Three proposed lower bounds for three attracting masses, 3, 3 and 7

In the 3D continuum (ħ = 1), three particles with masses 3, 3 and 7 have
H = p₁²/6 + p₂²/6 + p₃²/14 − 3/r₁₂ − 1/r₁₃ − 5/r₂₃.
E is the bottom of the spectrum at zero total momentum, with no exchange symmetry imposed.
Test these claims.
(a) The local energy of exp(−9r₁₂/4 − 1.05r₁₃ − 21r₂₃/4) is at least its value for a large triangle, where the 1/r terms vanish and no cosine exceeds 1: E ≥ (−27/4 − 1.05 − 105/4 − 3.15 − 63/4 − 3.15)/4.
(b) With reduced masses 3/2, 2.1 and 2.1, no pair can lie below its own ground state, so E ≥ −27/4 − 1.05 − 105/4.
(c) Replace each −g/r by its tangent in r², −3g/(2d) + gr²/(2d³), with g/d³ = 8mᵢmⱼ. All six modes then have frequency √104, so E ≥ 3√104 − 1.5·(648^(1/3) + 168^(1/3) + 4200^(1/3)).

Final and intermediate bounds are rounded outwards (lower ones down, upper ones up) unless marked otherwise, with their coefficients rounded in the safe direction. The gap comes from the printed bounds.

1. A trial state. Any state's mean energy bounds E from above. Put r₁₂ = x + y, r₁₃ = x + z, r₂₃ = y + z, with volume r₁₂r₁₃r₂₃ dx dy dz. For the weight exp(−αx − βy − γz), let Π = αβγ. In units of 1/Π³, the overlap (the integral of 1) is 2(α + β + γ)(αβ + αγ + βγ) − 4Π, and the integral of 1/r₁₂ is 2α²β² + (α + β + γ)Π. By parts, ψ = e^(−F) has ⟨p²⟩ = ⟨∇²F⟩/2. Take ψ = exp(−r₁₂ − r₁₃ − 5r₂₃/2).
ψ² has (α, β, γ) = (4, 7, 7), Π = 196 and overlap 2·18·105 − 4·196 = 2996. 1/r₁₂ gives 2·28² + 3528 = 5096, 1/r₁₃ gives 2·28² + 3528 = 5096 and 1/r₂₃ gives 2·49² + 3528 = 8330.
Then p₁² gives 5096 + 5096 = 10192, p₂² gives 5096 + (5/2)·8330 = 25921 and p₃² gives 5096 + (5/2)·8330 = 25921. The kinetic energy is (1/6)·10192 + (1/6)·25921 + (1/14)·25921 = 23611/3 and the net attraction is 3·5096 + 5096 + 5·8330 = 62034.
Multiplying the exponents by λ gives ⟨H⟩ ≤ 2.6270λ² − 20.705λ. At λ ≈ 3.941, E ≤ −20.705²/(4·2.6270) ≤ −40.79.

2. A bound that holds. Each of these momenta is conjugate to its pair's separation, and is squared using p₁ + p₂ + p₃ = 0:
k₁₂ = 0.8p₁ − p₂/5, k₁₂² = 0.8p₁² + p₂²/5 − 0.16p₃²
k₁₃ = 0.8p₁ − p₃/5, k₁₃² = 0.8p₁² − 0.16p₂² + p₃²/5
k₂₃ = 0.6p₂ − 0.4p₃, k₂₃² = −0.24p₁² + 0.6p₂² + 0.4p₃²
The kinetic energy is at least 0.207k₁₂² + 0.0687k₁₃² + 0.227k₂₃², term by term:
p₁²: 0.8·0.207 + 0.8·0.0687 − 0.24·0.227 ≤ 1/6
p₂²: 0.2·0.207 − 0.16·0.0687 + 0.6·0.227 ≤ 1/6
p₃²: −0.16·0.207 + 0.2·0.0687 + 0.4·0.227 ≤ 1/14
As ak² − g/r ≥ −g²/(4a), E ≥ −(9/0.207 + 1/0.0687 + 25/0.227)/4 ≥ −42.05.

3. The claims.
(a) comes to −14.03 (rounded down), and is false: the trial state lies at least 26.76 below it. Those exponents are half the cusp values, so −3/(2r₁₂) − 1/(2r₁₃) − 5/(2r₂₃) is left over and the local energy has no lower bound.
(b) comes to −34.05, and is false: the trial state lies at least 6.74 below it. At zero total momentum the pairs' kinetic energies add up to the total only with the weights (mᵢ + mⱼ)/13, which are 6/13, 10/13 and 10/13.
(c) comes to −14.87 (rounded down), and is false: the trial state lies at least 25.92 below it. −1/r is concave in r², so its tangents lie above it, and the number is an upper bound.

Result: −42.05 ≤ E ≤ −40.79. The gap is 3.1% of the trial state's total binding, 40.79.